A donor at the centre of a square quantum well in a magnetic field

An electron between hard walls at z = 0 and 0.75 has H = ½(p + A)² − 1/r, with r measured from z = 0.375 on the axis, and A = (−y, x), in effective atomic units. In the continuum, enclose E, the lowest level with L_z = 0 that is even about the midplane, measured from (8/9)π² + 1.

Bounds are rounded outwards (lower ones down, upper ones up), with the costs Δ rounded down, and θ and the lowest K up. Percentages come from the printed bounds, and the one after “at most” is rounded up.

With ρ the distance in the plane, 1/r ≤ 1/ρ, and dropping the diamagnetic term gives the two-dimensional level n = 1/2, E ≥ −2 − 1, the last term being B(L_z − 1)/2.

Subband n is sin(nπz/0.75). The next six subbands of even parity, 3, 5, 7, 9, 11 and 13, cost 8, 24, 48, 80, 120 and 168 times (8/9)π² more than the lowest, or at least Δ = 70.1, 210, 421, 701, 1052 and 1473. Hydrogen's ground state and the diamagnetic inequality give ⟨1/r⟩ ≤ √(2⟨K⟩) for the whole kinetic energy K. The ratio of that bound to K's excess over the threshold falls as K grows. So in the higher subbands it is greatest at their lowest K, about 80, where it's √160/70.1 ≤ θ = 0.19. So 0.81Δ is left after the attraction. Let V(ρ) be the elements of 1/r from the lowest subband, with V₁ the diagonal one. Keeping that subband alone, the planar well of depth V₁ bounds E from above. Completing a square with each higher subband's remaining cost gives the deeper well W = V₁ + ΣV²/(0.81Δ), which bounds it from below. The table shows three of the V. Its W sums five, unrounded, and charges the rest of the variance to the sixth Δ.
ρ | 1/ρ | V₁ | V to 3 | V to 5 | V to 7 | variance of 1/r | W | 0.83/ρ + 0.27 + 0.5ρ²
0.03 | 33.3 | 12.9 | −6.7 | 4.0 | −2.7 | 76 | 13.8 | 27.9
0.05 | 20.0 | 10.3 | −4.4 | 2.2 | −1.3 | 27 | 10.7 | 16.9
0.07 | 14.3 | 8.66 | −3.1 | 1.3 | −0.62 | 12 | 8.84 | 12.1
0.1 | 10.0 | 7.03 | −2.0 | 0.59 | −0.24 | 4.4 | 7.10 | 8.58
0.2 | 5.00 | 4.31 | −0.63 | 0.048 | −0.020 | 0.40 | 4.31 | 4.44
0.3 | 3.33 | 3.08 | −0.26 | −0.0073 | −0.0069 | 0.068 | 3.08 | 3.08
0.4 | 2.50 | 2.38 | −0.13 | −0.011 | −0.0043 | 0.017 | 2.38 | 2.43
0.6 | 1.67 | 1.63 | −0.044 | −0.0058 | −0.0020 | 0.0019 | 1.63 | 1.83
0.9 | 1.11 | 1.10 | −0.014 | −0.0022 | −7.6e-4 | 2.0e-4 | 1.10 | 1.60
1 | 1.00 | 0.991 | −0.010 | −0.0017 | −5.8e-4 | 1.1e-4 | 0.991 | 1.60
The last column is proved to exceed W, so E ≥ −1 − 0.27 − 0.83²/(2·0.5²) ≥ −2.65. The mean squared separation along z is 0.5625·(1/12 − 0.5/π²) ≈ 0.01838, so far out V₁ ≈ 1/ρ − 0.00919/ρ³.

Fine staircases put V₁'s level between −2.0201 and −2.0127, so E ≤ −2.0127. All the V² add up to the variance of 1/r in the lowest subband, so W's sum can stop after a few terms, with the remainder charged to the next Δ:
terms | next Δ | lower | gap/binding | seconds
0 | 70.1 | −2.0488 | 1.8% | 0.5
1 | 210 | −2.0396 | 1.3% | 0.5
2 | 421 | −2.0381 | 1.3% | 0.5
3 | 701 | −2.0376 | 1.2% | 0.5
5 | 1473 | −2.0373 | 1.2% | 0.5
So one subband misses at most 1.3% of the binding energy, which is taken at the upper bound. The staircases' own error is 30% of the last gap.

The one-subband state has ⟨ρ⟩ ≈ 0.573 and ⟨V₁⟩ ≈ 2.48, and ⟨V²⟩/Δ is 0.83/70.1 ≈ 0.012 for 3, 0.24/210 ≈ 0.0011 for 5, 0.12/421 ≈ 2.9e-4 for 7, 0.073/701 ≈ 1.0e-4 for 9 and 0.049/1052 ≈ 4.7e-5 for 11 (uncertified).

Moving the donor (at the centre only odd n couple):
its z | θ | lower | upper | gap/binding
0.375 | 0.19 | −2.0373 | −2.0127 | 1.2%
9/32 | 0.33 | −1.9755 | −1.9301 | 2.4%
0.1875 | 0.33 | −1.7825 | −1.7336 | 2.8%
0.09375 | 0.33 | −1.5436 | −1.5185 | 1.7%
0 | 0.33 | −1.3523 | −1.3412 | 0.83%
−0.1875 | 0.33 | −1.10106 | −1.09606 | 0.46%